An organic radical with 14 nuclei, in a field

An electron spin 1/2 has H = 600 Sᶻ + Σ A S·I (model values, MHz) with 1 × ³¹P (I = 1/2, A = 40), 4 × ¹H (I = 1/2, A = 30), 2 × ²H (I = 1, A = 24), 3 × ¹⁹F (I = 1/2, A = 8) and 4 × ²H (I = 1, A = 3). Bound the lowest energy E at M = Sᶻ + Σ Iᶻ = −13/2, −1/2 and 7/2.

Bounds are rounded outwards (lower ones down, upper ones up), and the pieces' minima and the coefficients in Hψ/ψ are rounded down. Gains and percentages come from the printed bounds.

A star of bonds has no sign problem, so by Perron–Frobenius each group's total spin K is maximal in the lowest state, K = (1/2, 2, 2, 3/2, 4). Give each a piece A S·K + βSᶻ − μm, with m = Sᶻ + Kᶻ. These sum to H − μM if Σβ = 600 + 4μ, and then E ≥ μM + the sum of their minima. Their lower Breit–Rabi levels are −A/4 − μm − ½√(A²(K+½)² + 2Aβm + β²), or AK/2 ± β/2 − μm in the stretched states m = ±(K+½). With μ = 0, β = (164, 201, 161, 49, 25) gives E ≥ −94.404 − 134.106 − 107.382 − 31.331 − 19.000 = −386.223 at every M.

Barta's bound is E ≥ min Hψ/ψ for any ψ > 0, with the off-diagonal elements made negative. View a group as 2K qubits with n up, and take ψ = Π zⁿ. To the diagonal energy, flip-flops add −Σ|A|z(2K − n)/2 with the electron up, and −Σ|A|n/(2z) with it down.

M = −13/2. The basis state Sᶻ = −1/2, Kᶻ = (1/2, 1, −2, −3/2, −4) gives E ≤ −(600 + 40×1/2 + 30×1 − 24×2 − 8×3/2 − 3×4)/2 = −289. With μ = −14.3 the minima are:
  A = 40, β = 123.4, at m = 0: −10 − ½√(40² + 123.4²) ≥ −74.861
  A = 30, β = 232.5, at m = 1/2: −7.5 + 7.15 − ½√(75² + 6975 + 232.5²) ≥ −129.440
  A = 24, β = 185.4, at m = −3/2: −6 − 21.45 − ½√(60² − 13348.8 + 185.4²) ≥ −105.911
  A = 8, β = 2.4, at m = −2 (stretched): 6 − 1.2 − 28.6 ≥ −23.800
  A = 3, β = −0.9, at m = −7/2: −0.75 − 50.05 − ½√(13.5² + 18.9 + 0.9²) ≥ −57.906
So E ≥ −74.861 − 129.440 − 105.911 − 23.800 − 57.906 + 92.95 = −298.968. With z = (6.29, 5.05, 2.01, 0.286, 0.0911), Hψ/ψ is at least:
  electron up, Σn = 3: −305.806 + 145.8n₁ + 90.75n₂ + 36.12n₃ + 5.144n₄ + 1.636n₅, least at (0, 0, 0, 0, 3): −300.898
  electron down, Σn = 4: −224 − 23.18n₁ − 17.971n₂ − 17.971n₃ − 17.987n₄ − 17.966n₅, least at (1, 0, 0, 3, 0): −301.141
So E ≥ −301.141 by Barta. Diagonalizing 84 states certifies [−293.663, −293.662], with ⟨Kᶻ⟩ ≈ (0.43, 0.61, −1.55, −1.50, −4.00).

M = −1/2. The basis state Sᶻ = −1/2, Kᶻ = (1/2, 2, 2, −1/2, −4) gives E ≤ −(600 + 40×1/2 + 30×2 + 24×2 − 8×1/2 − 3×4)/2 = −356. With μ = −4.14 the minima are:
  A = 40, β = 158.44, at m = 0: −10 − ½√(40² + 158.44²) ≥ −91.706
  A = 30, β = 192, at m = 3/2: −7.5 + 6.21 − ½√(75² + 17280 + 192²) ≥ −123.529
  A = 24, β = 154, at m = 3/2: −6 + 6.21 − ½√(60² + 11088 + 154²) ≥ −97.775
  A = 8, β = 64, at m = 0: −2 − ½√(16² + 64²) ≥ −34.985
  A = 3, β = 15, at m = −9/2 (stretched): 6 − 7.5 − 18.63 ≥ −20.130
So E ≥ −91.706 − 123.529 − 97.775 − 34.985 − 20.130 + 2.07 = −366.055. With z = (4.67, 4.67, 4.67, 3.3, 1), Hψ/ψ is at least:
  electron up, Σn = 9: −425.36 + 113.4n₁ + 85.05n₂ + 68.04n₃ + 17.2n₄ + 3n₅, least at (0, 0, 0, 1, 8): −384.16
  electron down, Σn = 10: −224 − 24.283n₁ − 18.212n₂ − 14.57n₃ − 5.213n₄ − 3n₅, least at (1, 4, 4, 1, 0): −384.624
So E ≥ −384.624 by Barta. Diagonalizing 375 states certifies [−358.7859, −358.7858], with ⟨Kᶻ⟩ ≈ (0.50, 2.00, 2.00, −0.50, −4.00).

M = 7/2. The basis state Sᶻ = −1/2, Kᶻ = (1/2, 2, 2, 3/2, −2) gives E ≤ −(600 + 40×1/2 + 30×2 + 24×2 + 8×3/2 − 3×2)/2 = −367. With μ = −1.64 the minima are:
  A = 40, β = 155.44, at m = 0: −10 − ½√(40² + 155.44²) ≥ −90.253
  A = 30, β = 188, at m = 3/2: −7.5 + 2.46 − ½√(75² + 16920 + 188²) ≥ −125.341
  A = 24, β = 151, at m = 3/2: −6 + 2.46 − ½√(60² + 10872 + 151²) ≥ −100.072
  A = 8, β = 46, at m = 1: −2 + 1.64 − ½√(16² + 736 + 46²) ≥ −28.235
  A = 3, β = 53, at m = −5/2: −0.75 − 4.1 − ½√(13.5² − 795 + 53²) ≥ −28.283
So E ≥ −90.253 − 125.341 − 100.072 − 28.235 − 28.283 − 5.74 = −377.924. With z = (5.7, 6, 7.7, 25, 69), Hψ/ψ is at least:
  electron up, Σn = 13: −1747.6 + 134n₁ + 105n₂ + 104.4n₃ + 104n₄ + 105n₅, least at (0, 4, 4, 3, 2): −388
  electron down, Σn = 14: −224 − 23.509n₁ − 17.5n₂ − 13.559n₃ − 4.16n₄ − 1.522n₅, least at (1, 4, 4, 3, 2): −387.269
So E ≥ −388 by Barta. Diagonalizing 262 states certifies [−369.7238, −369.7237], with ⟨Kᶻ⟩ ≈ (0.50, 2.00, 2.00, 1.50, −2.00).

Each bound's distance from the upper end of E's enclosure, relative to that end's gain below the basis state. The last two bounds optimize a log ψ that is quadratic in the n's:
M | gain | pieces | Barta | quadratic, lower | quadratic, upper
−13/2 | 4.662 | 114% | 160% | −293.89 (4.9%) | −293.650 (0.26%)
−1/2 | 2.7858 | 261% | 927% | −359.32 (19%) | −358.7853 (0.018%)
7/2 | 2.7237 | 301% | 671% | −370.21 (18%) | −369.7237 (<0.01%)